Two electrons around a nucleus of mass 5, L = 1 with even parity: for which nuclear charges is there provably no bound state?

Electrons 1 and 2 move around a nucleus of mass 5, particle 3, whose charge Z > 0 need not be whole. Masses are in units of the electron's. The distances of 1 and 2 from the nucleus are a and b, and from each other u. ∇ acts on the coordinates of all three, each scaled by the square root of its mass, and the centre of mass is at rest. E is the bottom of the spectrum for states with orbital angular momentum 1 and even parity. In units of 1/Z bohr and Z² hartree, with λ = 1/Z,
  H = −∇²/2 + V, with V = −1/a − 1/b + λ/u.
With electron 2 in its lowest p orbital (this symmetry rules out an s orbital) and electron 1 far away, the energy is E₀ = −5/48, so E ≤ E₀. The task is to prove that E = E₀, so that nothing lies below this threshold, for as small a λ as possible, and without a basis set. For λ < 1 the far particle feels a net Coulomb attraction, which always binds it, so no proof can pass λ = 1. Variational calculations at six values of λ > 1 find no bound state (computed).

The configurations are |a − b| ≤ u ≤ a + b. The cosines of the triangle's angles at 1, 2 and 3 are c₁ = (a² + u² − b²)/(2au), c₂ = (b² + u² − a²)/(2bu) and c = (a² + b² − u²)/(2ab). The Cartesian coordinates x₁, y₁, x₂, y₂ are measured from 3. If E < E₀, the lowest state with angular momentum 0 about the z axis is unique and has no nodes beyond those that its symmetry forces, so it is χ times a function of a, b and u that is symmetric in a and b, where χ = x₁y₂ − y₁x₂. As ∇²χ = 0, ∇²(χf) = χΔf, where Δf = ∇²f + 2∇χ·∇f/χ. Then
  |∇a|² = 6/5, |∇b|² = 6/5, |∇u|² = 2, ∇a·∇b = c/5, ∇a·∇u = c₁, ∇b·∇u = c₂, Δa = 24/(5a), Δb = 24/(5b), Δu = 8/u.

The local energy of φ = χ exp(−S₀ − S) is
  W = Hφ/φ = V + Δ(S₀ + S)/2 − |∇(S₀ + S)|²/2.
For any state ψ of this form, integration by parts gives ⟨ψ|H − W|ψ⟩ = ∫|∇ψ − ψ∇φ/φ|²/2 ≥ 0, so E ≥ inf W (Barta's inequality), and φ need not be normalizable. Here S must be finite inside the region. It may have cusps, but no kink across a surface, which would add a delta function to W. There is nothing to spare far away, so as a → ∞, φ must decay in b exactly as the orbital does, as exp(−5b/12). So fix S₀ = 5ab/(12(a + b)), which does that for either electron, and allow only terms in S that do not disturb it. Write
  u(W − E₀) = M + λ,
where M does not depend on λ. Then E = E₀ whenever λ ≥ −inf M. M is concave in the coefficients of S, so optimizing them is a convex problem with one constraint for each configuration, and only a few constraints are active. Adding a multiple of f to S changes M at the rate u(Δf/2 − ∇(S₀ + S)·∇f). It can raise the best bound by at most its coefficient times the sum of these rates, weighted by the active constraints' Lagrange multipliers. Limits are for ε → 0⁺. Where M diverges, the constraint is that its leading coefficient is not negative, and the rates are those of that coefficient. The rates use the printed coefficients. Multipliers and optimized values are only computed. The multipliers add up to 1, apart from those where M diverges, and negligible ones are left out. “Proved” means that M ≥ the bound, with its denominators cleared, was verified rigorously for all configurations by Bernstein subdivision. Proved bounds on M are rounded down, and the final limit on Z is rounded to the safe side.

With S = 0,
  M = −u/a − u/b + 5u/48 + u(12a⁴ + 7a³b + 7ab³ − abu² + 12b⁴)/(12ab(a + b)³) − 5u(6a⁴ + a³b + ab³ − abu² + 6b⁴)/(288(a + b)⁴).
Start with S = α ln(10 + a + b).
With α = 3, M ≥ −1.79 is proved, which covers λ ≥ 1.79.
At the optimum, the active constraint is:
  (1) a = 1/ε + 4.11, b = 4.11, u = 1/ε (particle 1 far away, in line on the same side of 3): M → α/1644 − 143/80, multiplier 1

Each new term comes from a scan of simple ones, whose constants, like that in the starting S, are sized from a computed bound state of a related system. Every candidate in turn is added, with all the coefficients roughly optimized, and one is picked by how much it narrows the gap to λ = 1, with a penalty for a long Δf. The other candidates shown are sampled afterwards, favouring those that gain, but leaving out any that beat it or nearly tie. Pairs of the candidates shown are tried too, though some may be skipped. A pair is kept only if it looks clearly better than those tried that include the term picked and have no tiny coefficient. The search also tries dropping a term that it added earlier, or changing any constant in it. These tries are reported only when they are adopted.

Round 1. About 70 candidates are tried for a term βf, including these:
  f = ln(30 + u), Δf = 8/(u(30 + u)) − 2/(30 + u)².
  f = abu/(20 + a + b)³.
  f = ln(500 + a² + b²), Δf = 4(15000 + 23a² + 23b² + u²)/(5(500 + a² + b²)²).
  f = ab(a² + b² − u²)/(50 + a + b)⁴.
  f = ab(a² + b² − u²)/(20 + a + b)⁴.
With all the coefficients optimized again:
  f | rate at (1) | best β | bound
  ln(30 + u) | 0.42 | 0.78 | −1.50
  abu/(20 + a + b)³ | 0.084 | 1.7 | −1.70
  ln(500 + a² + b²) | −0.17 | −1.8 | −1.56
  ab(a² + b² − u²)/(50 + a + b)⁴ | 0 | no gain (meaning under about 1% of what is left to gain)
  ab(a² + b² − u²)/(20 + a + b)⁴ | 0 | no gain
Keep ln(30 + u), so that S = α ln(10 + a + b) + β ln(30 + u).
With β = 0.8 and α = 4, M ≥ −1.51 is proved, which covers λ ≥ 1.51.
At the optimum, the active constraints are:
  (1) a = 604.75, b = 4.75, u = 606.14 (107° apart as seen from 3): multiplier 0.76
  (2) a = 1/ε + 4.75, b = 4.75, u = 1/ε + 0.39 (particle 1 far away, 23° apart as seen from 3): M → −203α/2850 + 109β/285 − 73/48, multiplier 0.17
  (3) a = 1/ε + 4.8, b = 4.8, u = 1/ε (particle 1 far away, in line on the same side of 3): M → −α/12 + 5β/12 − 3/2, multiplier 0.07

Round 2. About 70 candidates are tried for a term γf, including these:
  f = a²b²/(a + b)³, Δf = 12a²/(a + b)³ + 12b²/(a + b)³ + 8abc/(5(a + b)³) − 12a²b(12 + c)/(5(a + b)⁴) − 12ab²(12 + c)/(5(a + b)⁴) + 24a²b²(6 + c)/(5(a + b)⁵).
  f = ln(20 + a + b), Δf = 24/(5a(20 + a + b)) + 24/(5b(20 + a + b)) − 2(6 + c)/(5(20 + a + b)²).
  f = a²b²/(20 + a + b)³, Δf = 12a²/(20 + a + b)³ + 12b²/(20 + a + b)³ + 8abc/(5(20 + a + b)³) − 12a²b(12 + c)/(5(20 + a + b)⁴) − 12ab²(12 + c)/(5(20 + a + b)⁴) + 24a²b²(6 + c)/(5(20 + a + b)⁵).
  f = (a² + b² − u²)/(5 + a + b)³.
  f = ln(500 + a² + b²).
With all the coefficients optimized again:
  f | rates at (1), (2), (3) | weighted sum | best γ | bound
  a²b²/(a + b)³ | 1.2, 1.3, 1.2 | 1.2 | 0.066 | −1.45
  ln(20 + a + b) | 0.0216, −0.0712, −0.0833 | −0.0015 | no gain
  a²b²/(20 + a + b)³ | 1.1, 1.3, 1.2 | 1.1 | 0.16 | −1.43
  (a² + b² − u²)/(5 + a + b)³ | 0.00046, 0, 0 | 0.00035 | no gain
  ln(500 + a² + b²) | 0.038, −0.15, −0.17 | −0.0085 | no gain
Some of their pairs, including the one that looked best, as γf + δg:
  f | g | best γ, δ | bound
  ln(20 + a + b) | ln(500 + a² + b²) | −1.0, −1.0 | −1.50
  a²b²/(20 + a + b)³ | (a² + b² − u²)/(5 + a + b)³ | 0.28, 6.5 | −1.35
  a²b²/(a + b)³ | (a² + b² − u²)/(5 + a + b)³ | 0.29, 14 | −1.28
  ln(20 + a + b) | (a² + b² − u²)/(5 + a + b)³ | 4.4, 5.2 | −1.50
Keep a²b²/(a + b)³ and (a² + b² − u²)/(5 + a + b)³, so that S = α ln(10 + a + b) + β ln(30 + u) + γa²b²/(a + b)³ + δ(a² + b² − u²)/(5 + a + b)³.
With δ = 14, γ = 0.3, β = 0.5 and α = 2.4, M ≥ −1.29 is proved, which covers λ ≥ 1.29.
At the optimum, the active constraints are:
  (1) a = 48.46, b = 4.66, u = 45.03 (41° apart as seen from 3): multiplier 0.43
  (2) a = 5.74, b = 5.66, u = 9.72 (117° apart as seen from 3): multiplier 0.37
  (3) a = 1/ε + 6.8, b = 6.8, u = 1/ε + 13.6 (particle 1 far away, in line on opposite sides of 3): M → −13α/204 − 5β/12 − 4γ/5 − 2/3, multiplier 0.2

Round 3. About 60 candidates are tried for a term ηf, including these:
  f = (a − b)²/(30 + u)², Δf = 48(a − b)/(5a(30 + u)²) − 48(a − b)/(5b(30 + u)²) + 4(6 − c)/(5(30 + u)²) − 16(a − b)²/(u(30 + u)³) + 8(a − b)(c₂ − c₁)/(30 + u)³ + 12(a − b)²/(30 + u)⁴.
  f = ln(50 + a² + b²), Δf = 4(1500 + 23a² + 23b² + u²)/(5(50 + a² + b²)²).
  f = ln(10 + u), Δf = 8/(u(10 + u)) − 2/(10 + u)².
  f = ab/(5 + a + b)², Δf = 24a/(5b(5 + a + b)²) + 24b/(5a(5 + a + b)²) + 2c/(5(5 + a + b)²) − 4a(18 + c)/(5(5 + a + b)³) − 4b(18 + c)/(5(5 + a + b)³) + 12ab(6 + c)/(5(5 + a + b)⁴).
  f = a³b³/(a + b)⁵, Δf = 108a³b/(5(a + b)⁵) + 108ab³/(5(a + b)⁵) + 18a²b²c/(5(a + b)⁵) − 6a³b²(10 + c)/(a + b)⁶ − 6a²b³(10 + c)/(a + b)⁶ + 12a³b³(6 + c)/(a + b)⁷.
  f = ab/(5 + a + b)³, Δf = 24a/(5b(5 + a + b)³) + 24b/(5a(5 + a + b)³) + 2c/(5(5 + a + b)³) − 6a(18 + c)/(5(5 + a + b)⁴) − 6b(18 + c)/(5(5 + a + b)⁴) + 24ab(6 + c)/(5(5 + a + b)⁵).
With all the coefficients optimized again:
  f | rates at (1), (2), (3) | weighted sum | best η | bound
  (a − b)²/(30 + u)² | −0.19, 0.016, 1.3 | 0.18 | 0.84 | −1.233
  ln(50 + a² + b²) | −0.12, 0.37, 0.17 | 0.12 | 0.43 | −1.240
  ln(10 + u) | 0.27, −0.016, −0.42 | 0.026 | 1.2 | −1.261
  ab/(5 + a + b)² | −0.020, −0.012, −0.15 | −0.043 | −3.4 | −1.185
  a³b³/(a + b)⁵ | 0.12, −0.060, 0 | 0.029 | 0.47 | −1.270
  ab/(5 + a + b)³ | −0.00044, −0.0019, 0 | −0.00089 | −31 | −1.252
Keep ab/(5 + a + b)², so that S = α ln(10 + a + b) + β ln(30 + u) + γa²b²/(a + b)³ + δ(a² + b² − u²)/(5 + a + b)³ + ηab/(5 + a + b)².
With η = −3.5, δ = 15, γ = 0.41, β = 1.1 and α = 3.6, M ≥ −1.192 is proved, which covers λ ≥ 1.192.
At the optimum, the active constraints are:
  (1) a = 7.67, b = 7.11, u = 12.86 (121° apart as seen from 3): multiplier 0.475
  (2) a = 23.87, b = 4.77, u = 23.91 (85° apart as seen from 3): multiplier 0.35
  (3) a = 23.3, b = 2.7, u = 20.6 (in line on the same side of 3): multiplier 0.17
  (4) a = 1/ε + 30, b = 30, u = 1/ε + 50 (particle 1 far away, 132° apart as seen from 3): M → −82α/225 − 5β/18 − 24γ − 0.42η + 9, multiplier 0.005
  (5) a = 1/ε² + 1/ε, b = 1/ε, u = 1/ε² (both far away, in line on the same side of 3): εM → 5/12 − γ, multiplier 0.063

Round 4. About 55 candidates are tried for a term ζf, including these:
  f = (a² + b² − u²)/(20 + a + b)³.
  f = (a − b)²/(10 + u)², Δf = 48(a − b)/(5a(10 + u)²) − 48(a − b)/(5b(10 + u)²) + 4(6 − c)/(5(10 + u)²) − 16(a − b)²/(u(10 + u)³) + 8(a − b)(c₂ − c₁)/(10 + u)³ + 12(a − b)²/(10 + u)⁴.
  f = ab(a² + b² − u²)/(5 + a + b)³.
  f = ab/(500 + a² + b²).
  f = ab/(100 + a² + b²).
With all the coefficients optimized again:
  f | rates at (1), (2), (3), (4), (5) | weighted sum | best ζ | bound
  (a² + b² − u²)/(20 + a + b)³ | 0.0017, −0.00063, −0.0062, 0, 0 | −0.00047 | −43 | −1.173
  (a − b)²/(10 + u)² | 0.064, −0.0099, −0.76, 1.5, 0 | −0.095 | −0.98 | −1.157
  ab(a² + b² − u²)/(5 + a + b)³ | 0.55, −0.14, −0.0058, 35, −2 | 0.26 | no gain
  ab/(500 + a² + b²) | −0.010, −0.0022, 0.16, −0.42, 0 | 0.020 | 1.1 | −1.169
  ab/(100 + a² + b²) | −0.0724, 0.000571, 0.256, −0.42, 0 | 0.0072 | no gain
Keep (a − b)²/(10 + u)², so that S = α ln(10 + a + b) + β ln(30 + u) + γa²b²/(a + b)³ + δ(a² + b² − u²)/(5 + a + b)³ + ηab/(5 + a + b)² + ζ(a − b)²/(10 + u)².
With ζ = −1, η = −6, δ = 5, γ = 0.35, β = −1.4 and α = 4.44, M ≥ −1.164 is proved, which covers λ ≥ 1.164.
At the optimum, the active constraints are:
  (1) a = 30.42, b = 5.32, u = 29.59 (76° apart as seen from 3): multiplier 0.69
  (2) a = 6.42, b = 6.42, u = 11.1 (120° apart as seen from 3): multiplier 0.27
  (3) a = 1/ε + 3.95, b = 3.95, u = 1/ε + 7.9 (particle 1 far away, in line on opposite sides of 3): M → 181α/948 − 5β/12 + 2.05γ + 62ζ/79 + 17η/158 − 89/48, multiplier 0.04
  (4) a = 18 + ε, b = ε, u = 18 (particle 2 at 3, in line on the same side of 3): εM → 54α/35 − 486ζ/245 + 3888η/2645, multiplier 0.02

Round 5. The term (a² + b² − u²)/(5 + a + b)³ now adds little, as the others alone can reach −1.159.
Drop it, so that S = α ln(10 + a + b) + β ln(30 + u) + γa²b²/(a + b)³ + ηab/(5 + a + b)² + ζ(a − b)²/(10 + u)².
With ζ = −1.2, η = −7, γ = 0.35, β = −1.7 and α = 5.13, M ≥ −1.163 is proved, which covers λ ≥ 1.163.
At the optimum, the active constraints are:
  (1) a = 31.4, b = 5.4, u = 30.5 (76° apart as seen from 3): multiplier 0.74
  (2) a = 6.13, b = 6.13, u = 11.2 (132° apart as seen from 3): multiplier 0.22
  (3) a = 1/ε + 3.85, b = 3.85, u = 1/ε + 7.7 (particle 1 far away, in line on opposite sides of 3): M → 191α/924 − 5β/12 + 2.15γ + 58ζ/77 + 19η/154 − 91/48, multiplier 0.04
  (4) a = 18 + ε, b = ε, u = 18 (particle 2 at 3, in line on the same side of 3): εM → 54α/35 − 486ζ/245 + 3888η/2645, multiplier 0.021

Round 6. About 40 candidates are tried for a term δf, including these:
  f = ab(a² + b² − u²)/(5 + a + b)³.
  f = a³b³/(a + b)⁵.
  f = a²b²/(5 + a + b)⁴, Δf = 12a²/(5 + a + b)⁴ + 12b²/(5 + a + b)⁴ + 8abc/(5(5 + a + b)⁴) − 16a²b(12 + c)/(5(5 + a + b)⁵) − 16ab²(12 + c)/(5(5 + a + b)⁵) + 8a²b²(6 + c)/(5 + a + b)⁶.
  f = a²b²/(5 + a + b)³, Δf = 12a²/(5 + a + b)³ + 12b²/(5 + a + b)³ + 8abc/(5(5 + a + b)³) − 12a²b(12 + c)/(5(5 + a + b)⁴) − 12ab²(12 + c)/(5(5 + a + b)⁴) + 24a²b²(6 + c)/(5(5 + a + b)⁵).
  f = (a² + b² − u²)/(50 + a + b)².
With all the coefficients optimized again:
  f | rates at (1), (2), (3), (4) | weighted sum | best δ | bound
  ab(a² + b² − u²)/(5 + a + b)³ | −0.56, 0.58, 0.5, 0 | −0.27 | −0.025 | −1.154
  a³b³/(a + b)⁵ | 0.052, −0.081, 0, 0 | 0.021 | 0.11 | −1.157
  a²b²/(5 + a + b)⁴ | −0.0026, −0.0040, 0, 0 | −0.0028 | −5.4 | −1.150
  a²b²/(5 + a + b)³ | −0.050, 0.00058, 2.2, 0 | 0.051 | 0.30 | −1.145
  (a² + b² − u²)/(50 + a + b)² | −0.036, 0.019, 1, 0 | 0.018 | 0.29 | −1.156
Keep a²b²/(5 + a + b)³, so that S = α ln(10 + a + b) + β ln(30 + u) + γa²b²/(a + b)³ + ηab/(5 + a + b)² + ζ(a − b)²/(10 + u)² + δa²b²/(5 + a + b)³.
With δ = 0.3, ζ = −1.2, η = −6.7, γ = 0.1, β = −1.8 and α = 4.9, M ≥ −1.151 is proved, which covers λ ≥ 1.151.
The search went further, but those steps are left out, as each gained little or was not proved.

In all, S = 4.9 ln(10 + a + b) − 1.8 ln(30 + u) + 0.1a²b²/(a + b)³ − 6.7ab/(5 + a + b)² − 1.2(a − b)²/(10 + u)² + 0.3a²b²/(5 + a + b)³
proves that no such state lies below the threshold if Z ≤ 0.868.